Temple's bound with a proved gap for a 12-site piece of the triangular lattice in the Hubbard model

The sites, with one orbital each, lie on a triangular grid:

 1   2
   3   4   5   6
         7   8
   9  10  11  12

The 19 nearest-neighbour bonds are 1–2–3–4–5–6, 7–8, 9–10–11–12, 1–3, 2–4, 4–7, 5–7, 5–8, 6–8, 7–10, 7–11, 8–11 and 8–12. The Hamiltonian is H = −t Σ hᵢⱼ + U Σ nᵢ↑nᵢ↓, where hᵢⱼ = Σσ (c†ᵢσ cⱼσ + h.c.) hops along a bond. Here t = 1 and U = 2, so energies are in units of t.

With six electrons and total spin 0, this finite lattice model has 15,730 multiplets, with energies E₀ ≤ E₁ ≤ …. We bound E₀ from both sides, using only products of the Hamiltonian with vectors.

Bounds are rounded outwards: lower ones (including Temple's ρ) down, and upper ones (the mean energies) up. Differences and percentages come from the printed numbers.

Temple's inequality says that a state with mean energy m and variance σ² gives E₀ ≥ m − σ²/(ρ − m), provided that m < ρ ≤ E₁. It follows from ⟨(H − E₀)(H − ρ)⟩ ≥ 0. A Ritz value for E₁ is an upper bound, so it can't serve as ρ. But the repulsion is positive, so no level Eⱼ falls as U grows, and at U = 0 all are known. The one-electron levels are −3.7298, −2.5385, −1.4908, −1, −0.3668, 0.3128, 0.8696, 1, 1.3221, 1.6677, 1.7675 and 2.1863. Listing their occupations from the lowest up, the free singlets begin:

level | occupations | energy
E₀ | 222 | −15.5182
E₁ | 2211 | −15.0274
E₂ | 2202 | −14.5366
E₃ | 22101 | −14.3942
E₄ | 2121 | −13.9797
E₅ | 22011 | −13.9034

The free E₁ gives ρ = −15.028, but at U = 2 the best trial state has m = −14.1971763, which is above it. So start from E₄ ≥ −13.980 and raise U in steps, with the start and the steps planned from the numerical low spectrum up to the final U. Eⱼ ≥ x means that at most j levels lie below x, so finding i of them in a window under x leaves at most j − i below the window, there and at all larger U. Residuals verify each value to 10⁻⁴ (0.3 s in all, without the planning).

U | known | eigenvalues found below that | conclusion
0.5 | E₄ ≥ −13.980 | −13.9887 | E₃ ≥ −13.989
0.65 | E₃ ≥ −13.989 | −14.0137 | E₂ ≥ −14.014
1.45 | E₂ ≥ −14.014 | −14.0355 | E₁ ≥ −14.036

So ρ = −14.036 is valid at U = 2, whereas such a chain from E₂ or E₃ is estimated to end near −14.54 or −14.44. The trial states are Lanczos vectors grown from the free ground singlet, which has Σ⟨nᵢ↑nᵢ↓⟩ = 0.0350 + 2×0.0864 + 0.0617 + 0.1058 + 0.0570 + 0.0550 + 0.0838 + 0.0189 + 0.1346 + 0.0908 + 0.0069 = 0.8223, and so m ≈ −15.5182 + 2×0.8223. The tridiagonal matrix begins with −13.87, −6.01, −4.02, −2.15, −0.96 on its diagonal and 1.48, 2.93, 5.68, 6.11 beside it. Lehmann's bound is Temple's for the vector of the same Krylov space that makes it highest. Widths are shares of the 0.324 that m gains in all.

Lanczos steps | m ≥ E₀ | σ² | ρ − m | Temple | width | Lehmann | width
0 | −13.873 | 2.19 | −0.163 | no bound | – | no bound | –
1 | −14.1424 | 0.274 | 0.1064 | −16.72 | 796% | −16.50 | 728%
2 | −14.17229 | 0.1046 | 0.13629 | −14.94 | 237% | −14.72 | 169%
3 | −14.184 | 0.0532 | 0.148 | −14.55 | 113% | −14.40 | 67%
4 | −14.190 | 0.0348 | 0.154 | −14.42 | 71% | −14.30 | 34%
6 | −14.195 | 0.00783 | 0.159 | −14.245 | 15% | −14.220 | 7.7%
8 | −14.1966 | 0.00235 | 0.1606 | −14.212 | 4.8% | −14.2031 | 2.0%
10 | −14.1970 | 0.000614 | 0.1610 | −14.2009 | 1.2% | −14.1988 | 0.56%
12 | −14.19711 | 0.000181 | 0.16111 | −14.1983 | 0.37% | −14.19761 | 0.15%
15 | −14.19715 | 0.000057 | 0.16115 | −14.19751 | 0.11% | −14.19727 | 0.037%
20 | −14.1971763 | 0.0000074 | 0.1611763 | −14.197223 | 0.014% | −14.197191 | 0.0045%

Taking E₀ ≈ −14.1971763, after three steps the upper bound is off by 0.013 and Temple's by 0.35. The inequality allows the admixed states to sit at ρ, 0.161 above E₀, while their typical excitation energy σ²/(m − E₀) is 0.0532/0.013 ≈ 4.1. The numerical E₁ ≈ −13.738 in place of ρ would narrow Temple's last bracket by a factor of 2.85. Temple's last bound is −14.197223, and Lehmann's best gives −14.197191 ≤ E₀ ≤ −14.1971763. This singlet is nondegenerate, with the next at least 0.1611763 higher.